Ising model on the Lieb lattice, with J₁, J₂, J₃, J₃′, J₃″ and J₄

The infinite Lieb lattice consists of the integer points (x, y) with no odd coordinate (type A) or one (type B), with metric R² = x² + y². Each site has a spin σ = ±1, and H = Σ J σᵢσⱼ, counting each pair once, with couplings labelled by symmetry class.

class | R² | example | pairs per site
1 | 1 | (0,0) to (1,0), A–B | 4/3
2 | 2 | (1,0) to (0,1), B–B | 4/3
3 | 4 | (0,0) to (2,0), A–A | 2/3
3′ | 4 | (−1,0) to (1,0), B–B, a site at its midpoint | 2/3
3″ | 4 | (0,1) to (2,1), B–B, no site at its midpoint | 2/3
4 | 5 | (0,0) to (2,1), A–B | 8/3

Bound the ground-state energy per site, E₀, for (J₁, J₂, J₃, J₃′, J₃″, J₄) = (−3, 3, −1, 3, 2, 3), (3, −1, 1, 1, 1, −1), (−6, 3, 1, 1, −4, 5), (4, −4, 4, 1, 1, −1) and (12, 4, 3, 12, 11, 6).

With spatial averages C = ⟨σᵢσⱼ⟩, the energy per site is E = (4/3)J₁C₁ + (4/3)J₂C₂ + (2/3)J₃C₃ + (2/3)J₃′C₃′ + (2/3)J₃″C₃″ + (8/3)J₄C₄. An inequality that holds in every state of a small cluster can be averaged over all the cluster's symmetry images. That makes it a linear constraint on these moments in any configuration, periodic or not. Below, a, b, c, … are the values on a cluster's sites, in order, and brackets give the classes of their pairs. Each step adds a constraint that the last optimum violates, and minimizes E again. The steps were picked from a wider search, with the final certificate known.

For (−3, 3, −1, 3, 2, 3), E = −4C₁ + 4C₂ − (2/3)C₃ + 2C₃′ + (4/3)C₃″ + 8C₄. Term by term, E ≥ −20 at the moments (C₁, C₂, C₃, C₃′, C₃″, C₄) = (1, −1, 1, −1, −1, −1).
On the triangle a (0,0), b (2,1), c (1,2) [bc in class 2; ab, ac in 4], ⟨(a+b+c)²⟩ = 3 + 2C₂ + 4C₄ ≥ 1, as the sum is odd, so L₁ = 1 + C₂ + 2C₄ ≥ 0. It was −2 at the last optimum; now linear programming gives E ≥ −12 at (1, −1, 1, −1, −1, 0).
On the straight row a (−1,0), b (0,0), c (1,0) [ab, bc in 1; ac in 3′], (a−b+c)² ≥ 1 gives L₂ = 1 − 2C₁ + C₃′ ≥ 0. It was −2; now E ≥ −8 at (1, −1, 1, 1, −1, 0).
On (0,0), (2,0), (0,1) [ac in 1; ab in 3; bc in 4], (b+c−a)² ≥ 1 gives L₃ = 1 − C₁ − C₃ + C₄ ≥ 0. It was −1, but (0, −1, 1, −1, −1, 0) still reaches −8.
On (1,0), (0,1), (2,1) [ab, ac in 2; bc in 3″], (a+b+c)² ≥ 1 gives L₄ = 1 + 2C₂ + C₃″ ≥ 0. It was −2; now E ≥ −23/3 at (0, 0, 1/2, −1, −1, −1/2).
On (0,0), (0,1), (2,1) [ab in 1; bc in 3″; ac in 4], (a+b+c)² ≥ 1 gives L₅ = 1 + C₁ + C₃″ + C₄ ≥ 0. It was −1/2; now E ≥ −22/3 at (1/2, 0, 0, 0, −1, −1/2).
The certificate is E + 22/3 = (10/3)L₁ + 2L₂ + (2/3)L₃ + (1/3)L₄ + (2/3)L₅ + (1/3)(1 + C₃″), in which no term is negative. From above, a search of periodic cells suggests σ = −1 only at (0,0), (1,0), (0,1), (0,2), (3,2), (0,3), with periods (4,0), (0,4) (12-site 2×2 cell). Per cell 4 of 16, 8 of 16, 4 of 8, 4 of 8, 8 of 8 and 24 of 32 pairs are antiparallel, which matches the optimum, so E₀ = −22/3.
Relative to the ordering energy (a uniformly random configuration’s energy minus this one’s), 22/3, the gap went 173%, 64%, 9.1%, 9.1%, 4.5%, 0, and dropping one constraint reopens it to 73% (L₁), 50% (L₂), 9.1% (L₃), 9.1% (L₄) or 4.5% (L₅). For general couplings the multipliers are (2J₃ + 4J₄ − 2J₁ − 2J₃′)/3 on L₁, 2J₃′/3 on L₂, −2J₃/3 on L₃, (J₁ + 2J₂ − J₃ + J₃′ − 2J₄)/3 on L₄, (4J₁ − 2J₃ + 4J₃′)/3 on L₅ and (3J₃ + 2J₃″ + 2J₄ − 5J₁ − 2J₂ − 5J₃′)/3 on (1 + C₃″). Varying J₃ alone, the proof holds for −4/3 ≤ J₃ ≤ 0.

For (3, −1, 1, 1, 1, −1), E = 4C₁ − (4/3)C₂ + (2/3)C₃ + (2/3)C₃′ + (2/3)C₃″ − (8/3)C₄. With L₁ to L₅, E ≥ −10 at (−1, 1, −1, −1, −1, 1).
On the sites of L₄, (b+c−a)² ≥ 1 gives L₆ = 1 − 2C₂ + C₃″ ≥ 0. It was −2; now E ≥ −26/3 at (−1, 1, −1, −1, 1, 1).
On (0,0), (2,0), (1,2) [ab in 3; ac, bc in 4], (a+b−c)² ≥ 1 gives L₇ = 1 + C₃ − 2C₄ ≥ 0. It was −2; now E ≥ −22/3 at (−1, 1, 1, −1, 1, 1).
On the sites of L₂, (a+b+c)² ≥ 1 gives L₈ = 1 + 2C₁ + C₃′ ≥ 0. It was −2; now E ≥ −6 at (−1, 1, 1, 1, 1, 1).
On the sites of L₃, (a−b+c)² ≥ 1 gives L₉ = 1 + C₁ − C₃ − C₄ ≥ 0. It was −2; now E ≥ −46/9 at (−1, 1, −1/3, 1, 1, 1/3).
On (0,0), (1,0), (2,0) [ab, bc in 1; ac in 3], (a+b+c)² ≥ 1 gives L₁₀ = 1 + 2C₁ + C₃ ≥ 0. It was −4/3; now E ≥ −4 at (−1/2, 1, 0, 0, 1, 1/2).
The certificate is E + 4 = (2/3)L₆ + (5/6)L₇ + (2/3)L₈ + L₉ + (5/6)L₁₀. Take σ = −1 only at (0,0), (2,0), (0,1), (1,2), (3,2), (2,3), with periods (4,0), (0,4) (12-site 2×2 cell). Per cell 12 of 16, 8 of 16, 4 of 8, 4 of 8, 8 of 8 and 8 of 32 pairs are antiparallel, and the moments are (−1/2, 0, 0, 0, −1, 1/2), so E₀ = −4.
Relative to the ordering energy, 4, the gap went 150%, 117%, 83%, 50%, 28%, 0, and dropping one constraint reopens it to 33% (L₆), 28% (L₇), 17% (L₈), 50% (L₉) or 28% (L₁₀). The simpler choice of σ = −1 only where 2x + y ≡ 0, 3 mod 4 (6-site cell) has moments (−1/2, 0, 0, 0, 0, 1/2), so the certificate's nonzero term is L₆ = 1, and it lies (2/3)·1 = 2/3 above the lower bound.

For (−6, 3, 1, 1, −4, 5), E = −8C₁ + 4C₂ + (2/3)C₃ + (2/3)C₃′ − (8/3)C₃″ + (40/3)C₄. With L₁ to L₁₀, E ≥ −20 at (1, 1, −1, 1, 1, −1).
On the sites of L₅, (a−b+c)² ≥ 1 gives L₁₁ = 1 − C₁ − C₃″ + C₄ ≥ 0. It was −2; now E ≥ −68/5 at (1, 1/5, −1, 1, −3/5, −3/5).
On (0,0), (1,0), (0,1) [ab, ac in 1; bc in 2], (b+c−a)² ≥ 1 gives L₁₂ = 1 − 2C₁ + C₂ ≥ 0. It was −4/5; now E ≥ −112/9 at (2/3, 1/3, −1, 1/3, −1/3, −2/3).
On (0,0), (1,0), (2,1) [ab in 1; bc in 2; ac in 4], (a−b+c)² ≥ 1 gives L₁₃ = 1 − C₁ − C₂ + C₄ ≥ 0. It was −2/3; now E ≥ −34/3 at (1/2, 0, −1, 0, 0, −1/2).
On the sites of L₁₀, (a−b+c)² ≥ 1 gives L₁₄ = 1 − 2C₁ + C₃ ≥ 0. It was −1; now E ≥ −32/3 at (1/2, 0, 0, 0, 0, −1/2).
The certificate is E + 32/3 = (14/3)L₁ + (2/3)L₂ + (2/3)L₃ + (8/3)L₁₁ + (2/3)L₁₃ + (4/3)L₁₄. Take σ = −1 only where y ≡ 0, 3 mod 4 (6-site cell). Per cell 2 of 8, 4 of 8, 2 of 4, 2 of 4, 2 of 4 and 12 of 16 pairs are antiparallel, which matches the optimum, so E₀ = −32/3.
Relative to the ordering energy, 32/3, the gap went 88%, 28%, 17%, 6.3%, 0, and dropping one constraint reopens it to 58% (L₁), 6.3% (L₂), 25% (L₁₁), 3.6% (L₁₃) or 6.3% (L₁₄). Dropping just L₃ costs nothing. As C₂ = (1/4)L₁ + (1/4)L₃ − (3/4)L₁₃ + (1/4)L₁₄, any configuration within ε of E₀ has −(9/8)ε ≤ C₂ ≤ (3/8)ε.

For (4, −4, 4, 1, 1, −1), E = (16/3)C₁ − (16/3)C₂ + (8/3)C₃ + (2/3)C₃′ + (2/3)C₃″ − (8/3)C₄. With L₁ to L₁₄, E ≥ −26/3 at (−1/2, 1, 0, 0, 1, 1/2).
On the sites of L₅, (a+b−c)² ≥ 1 gives L₁₅ = 1 + C₁ − C₃″ − C₄ ≥ 0. It was −1; now E ≥ −8 at (0, 1, −1, −1, 1, 0).
On (−1,0), (1,0), (0,1) [ac, bc in 2; ab in 3′], (a+b−c)² ≥ 1 gives L₁₆ = 1 − 2C₂ + C₃′ ≥ 0. It was −2; now E ≥ −20/3 at (−1/2, 1/2, 0, 0, 0, 1/2).
The certificate is E + 20/3 = 2L₆ + (2/3)L₇ + 2L₁₀ + (4/3)L₁₅ + (2/3)L₁₆. Take σ = −1 only where x + y ≡ 0 mod 4 (6-site √2×√2 cell). Per cell 4 of 8, 0 of 8, 4 of 4, 0 of 4, 0 of 4 and 8 of 16 pairs are antiparallel, and the moments are (0, 1, −1, 1, 1, 0), so E₀ = −20/3.
Relative to the ordering energy, 20/3, the gap went 30%, 20%, 0, and dropping one constraint reopens it to 40% (L₆), 20% (L₇), 50% (L₁₀), 20% (L₁₅) or 20% (L₁₆). The simpler choice of σ = +1 on type A and σ = −1 on type B has moments (−1, 1, 1, 1, 1, −1), so the certificate's nonzero term is L₇ = 4, and it lies (2/3)·4 = 8/3 above the lower bound.

For (12, 4, 3, 12, 11, 6), E = 16C₁ + (16/3)C₂ + 2C₃ + 8C₃′ + (22/3)C₃″ + 16C₄. With L₁ to L₁₆, E ≥ −328/15 at (0, −1/5, −1, −1, −3/5, −2/5).
On (−1,0), (1,0), (0,2) [ab in 3′; ac, bc in 4], (a+b+c)² ≥ 1 gives L₁₇ = 1 + C₃′ + 2C₄ ≥ 0. It was −4/5; now E ≥ −164/9 at (−1/3, −1/3, −1/3, −1/3, −1/3, −1/3).
On a (0,0), b (1,0), c (0,1), d (2,1), e (1,2) [ab, ac in 1; bc, bd, ce, de in 2; be, cd in 3″; ad, ae in 4], ⟨(a+b+c+d+e)²⟩ = 5 + 4C₁ + 8C₂ + 4C₃″ + 4C₄ ≥ 1, so L₁₈ = 1 + C₁ + 2C₂ + C₃″ + C₄ ≥ 0. It was −2/3; now E ≥ −52/3 at (0, 0, −1, −1, −1, 0).
The certificate is E + 52/3 = (14/3)L₅ + (11/3)L₈ + (2/3)L₁₀ + (13/3)L₁₇ + (8/3)L₁₈ + (4/3)(1 + C₃). Take σ = −1 only where x + y ≡ 0, 1 mod 4 (6-site √2×√2 cell). Per cell 4 of 8, 4 of 8, 4 of 4, 4 of 4, 4 of 4 and 8 of 16 pairs are antiparallel, which matches the optimum, so E₀ = −52/3.
Relative to the ordering energy, 52/3, the gap went 26%, 5.1%, 0, and dropping one constraint reopens it to 7.7% (L₅), 18% (L₈), 3.8% (L₁₀), 25% (L₁₇) or 5.1% (L₁₈). For general couplings the multipliers are (2J₃″ − 2J₂)/3 on L₅, (2J₃′ + J₃″ − 4J₄)/3 on L₈, (2J₁ − 2J₃′ − 2J₃″ + 4J₄)/3 on L₁₀, (4J₄ − J₃″)/3 on L₁₇, 2J₂/3 on L₁₈ and (2J₃ + 2J₃′ + 2J₃″ − 2J₁ − 4J₄)/3 on (1 + C₃). Varying J₃ alone, the proof holds for J₃ ≥ 1.

The searches whose results were kept took 0.02 s, with candidate clusters and inequalities already listed.